Do 4fφ and 5gσ cross in NaLi¹³⁺?

An electron in ℝ³ has H = −½Δ − 11/r_A − 3/r_B in atomic units, with A and B fixed R apart. In ξ = (r_A+r_B)/R and η = (r_B−r_A)/R, the level 4fφ has axial angular momentum m = 3, no node in ξ and no node in η, and 5gσ has m = 0, no node in ξ and 4 nodes in η (the names are those of the united atom). Are their energies E(R) ever equal?

Bounds are rounded outwards (lower ones down, upper ones up). The column "apart by at least" and the percentage come from the printed bounds.

4fφ starts from charge 14's 4f as −49/8 + (77/96)R². At large R, 4fφ becomes A's n = 4 parabolic state with n₁ = 0, n₂ = 0, at −121/32. There it is about −121/32 − 3/R.
5gσ starts from charge 14's 5g as −98/25 − 0.1493R². 1sσ, 2pσ, 3dσ, 4fσ and 5gσ never cross, so at large R they end at −121/2 (n = 1 on A), −121/8 (n = 2 on A), −121/18 (n = 3 on A), −9/2 (n = 1 on B) and −121/32 (n = 4 on A), 5gσ with parabolic numbers n₁ = 0, n₂ = 3. There it is about −121/32 − 3/R − 54/(11R²).
These series put 4fφ lower at small R and 5gσ lower at large R.

With E = −2p²/R², 2r_Ar_B(H−E) is the sum of X = −∂(ξ²−1)∂ + m²/(ξ²−1) + p²(ξ²−1) − 14Rξ on ξ > 1 and Y = −∂(1−η²)∂ + m²/(1−η²) + p²(1−η²) − 8Rη on |η| < 1. 4fφ pairs X's lowest eigenvalue α with Y's lowest β, and 5gσ the lowest with the fifth. As α + β grows with p and vanishes at the level, a level is above a trial energy exactly when its α + β > 0 there. On Laguerre and Legendre series, X and Y are diagonal plus a sum of squares. Dropping the squares beyond a cut gives exact floors under α and β, and zeroing the coefficients beyond it gives ceilings.
At R = 1.5 and p = 2.3, 4fφ has α ≤ −17 and β ≤ 15, so α + β ≤ −2; 5gσ has α ≥ −22.7 and β ≥ 23.5, so α + β ≥ 0.8. So 4fφ < −2(2.3/1.5)² < 5gσ.
At R = 2.5 and p = 4, 4fφ has α ≥ −16.8 and β ≥ 18.8, so α + β ≥ 2; 5gσ has α ≤ −31.3 and β ≤ 30.4, so α + β ≤ −0.9. So 5gσ < −2(4/2.5)² < 4fφ.
Hence they cross between 1.5 and 2.5. At 2.5, cuts at N Laguerre and L Legendre terms give:
N | L | 5gσ | 4fφ | apart by at least | time
2 | 6 | [−9.14, −4.69] | [−4.86, −4.84] | overlap | 6 ms
2 | 8 | [−5.85, −5.34] | [−4.86, −4.84] | 0.48 | 6 ms
3 | 10 | [−5.432, −5.420] | [−4.848, −4.847] | 0.572 | 6 ms

Bisecting [1.5, 2.5], with cuts that enclose each level to 1/30 of their difference before rounding:
R | 4fφ | 5gσ | lower | N, L (each the larger of the two levels')
2 | [−5.044, −5.042] | [−5.009, −5.008] | 4fφ | 4, 11
2.2 | [−4.97, −4.95] | [−5.23, −5.21] | 5gσ | 3, 10
2.1 | [−5.01, −4.99] | [−5.13, −5.11] | 5gσ | 4, 10
2.05 | [−5.022, −5.020] | [−5.066, −5.065] | 5gσ | 4, 11
2.02 | [−5.0340, −5.0338] | [−5.0319, −5.0318] | 4fφ | 4, 12
2.04 | [−5.026, −5.025] | [−5.055, −5.054] | 5gσ | 4, 11
2.03 | [−5.030, −5.029] | [−5.044, −5.043] | 5gσ | 4, 11
2.025 | [−5.0318, −5.0316] | [−5.0377, −5.0375] | 5gσ | 4, 11
A crossing lies in [2.02, 2.025], a range of 0.25%. The product RE falls as R grows, by the virial theorem, so the energy there is between 2.025×(−5.0317)/2.02 ≥ −5.045 and 2.02×(−5.0338)/2.025 ≤ −5.021, using long cuts for 4fφ's floor at 2.025 and its ceiling at 2.02.

There, uncertified, 4fφ has kinetic energy 4.14, ⟨ξ⟩ = 1.79 and ⟨η⟩ = 0.44 in its eigenfunctions of X and Y, and 5gσ has 7.34, 1.34 and −0.18, so the slopes differ by 3.20/2.02 ≈ 1.6.

Since RE falls, on a stretch [x, y] the difference 4fφ − 5gσ is at least (y × 4fφ's floor at y − x × 5gσ's ceiling at x)/y:
on [4.59, 5], (4.59×4.83 − 5×4.37)/5 ≥ 0.0639;
on [4.1, 4.59], (4.1×5.03 − 4.59×4.41)/4.59 ≥ 0.0830;
on [3.53, 4.1], (3.53×5.3 − 4.1×4.48)/4.1 ≥ 0.0831;
on [2.99, 3.53], (2.99×5.47 − 3.53×4.58)/3.53 ≥ 0.0532;
on [2.62, 2.99], (2.62×5.46 − 2.99×4.71)/2.99 ≥ 0.0743;
on [2.5, 2.62], (2.5×5.42 − 2.62×4.81)/2.62 ≥ 0.361.
That excludes a crossing from 2.5 to 5.